Spectral gap of a quantum graph with seven vertices and twelve wires

The wires are CF, DG, FG of length 1; AB, AD, BD, BG, CE of length 2; AC, DE, EG of length 3; EF of length 4. The Hamiltonian is −d²/dx², with ψ continuous and outgoing slopes that add up to zero at each vertex, so λ₁ = 0. Bound the gap λ₂. How far does it rise when two vertices are merged?

Bounds are rounded outwards (lower ones down, upper ones up). Percentages and ratios come from the printed bounds.

No single cut disconnects the graph, so rearrangement compares it with a ring of the same length 26: λ₂ ≥ π²/169 ≥ 0.0584.

From above, take ψ linear on each wire, with A = 12, B = 12, C = −6, D = 6, E = −11, F = −6, G = 1.

wire | ℓ | ∫ψ′² | ∫ψ | ∫ψ²
AB | 2 | 0 | 24 | 288
AC | 3 | 108 | 9 | 108
AD | 2 | 18 | 18 | 168
BD | 2 | 18 | 18 | 168
BG | 2 | 121/2 | 13 | 314/3
CE | 2 | 25/2 | −17 | 446/3
CF | 1 | 0 | −6 | 36
DE | 3 | 289/3 | −15/2 | 91
DG | 1 | 25 | 7/2 | 43/3
EF | 4 | 25/4 | −34 | 892/3
EG | 3 | 48 | −15 | 111
FG | 1 | 49 | −5/2 | 31/3
all | 26 | 5299/12 | 7/2 | 4636/3

With its mean removed, λ₂ ≤ (5299/12)/(4636/3 − (7/2)²/26) = 137774/481997 ≤ 0.2859.

On all such functions, ∫ψ′² − 0.27∫ψ² has the diagonal (0.7033, 0.96, 1.293, 1.613, 0.3367, 1.71, 2.203) and the off-diagonals −1.045 for ℓ = 1, −0.59 for ℓ = 2, −0.4683 for ℓ = 3 and −0.43 for ℓ = 4. Of its pivots 0.703, 0.465, 0.650, −4.05, 0.479, 0.565, 3.12, one is negative, so these functions' gap exceeds 0.27. The rest of a general ψ vanishes at the vertices, adds its energy without a cross term, and costs at least π²/16. By Cauchy–Schwarz, 1/λ₂ ≤ 1/0.27 + 16/π², so λ₂ ≥ 0.1877. Dividing the wires into equal elements, the same two arguments give:

length | nodes | lower | upper | width/upper | time
1 | 21 | 0.2423 | 0.2486 | 2.5% | 1 ms
1/2 | 47 | 0.2432 | 0.2448 | 0.65% | 2 ms
1/4 | 99 | 0.24345 | 0.24383 | 0.16% | 6 ms
1/8 | 203 | 0.243504 | 0.243598 | 0.039% | 30 ms

On a wire of length ℓ, a solution of energy k² is fixed by its end values, which allows an exact count. The number of levels below k² is Σ⌊kℓ/π⌋ plus the number of negative Gaussian pivots of the vertex matrix with diagonal Σ cot kℓ and off-diagonals −1/sin kℓ.

Here every kℓ is below π, so only the pivots count.

k | pivots, A to G | count
0.49347 | 1.41, 0.965, 1.14, −9.74, 0.761, 0.275, 0.025 | 1
0.49348 | 1.41, 0.965, 1.14, −9.74, 0.760, 0.274, −0.0055 | 2

The count alone gives 0.2435126 ≤ λ₂ ≤ 0.2435226, and its lower bound is 4.2 times the first one.

Merging is one constraint, so the new gap lies between λ₂ and λ₃. The same count gives λ₃ ≤ 0.4376, and is repeated for seven of the 21 pairs, starting where the trial ψ differs most.

merged | trial ψ at its vertices | new λ₂ ≥ | new λ₂ ≤ | change of midpoint
A with E | 12, −11 | 0.37109 | 0.37110 | +52%
A with F | 12, −6 | 0.34897 | 0.34898 | +43%
D with E | 6, −11 | 0.37936 | 0.37938 | +56%
E with G | −11, 1 | 0.30039 | 0.30040 | +23%
C with G | −6, 1 | 0.25351 | 0.25352 | +4.1%
B with D | 12, 6 | 0.25704 | 0.25705 | +5.6%
E with F | −11, −6 | 0.25059 | 0.25060 | +2.9%

Among these, the largest rise is 56%, for D with E.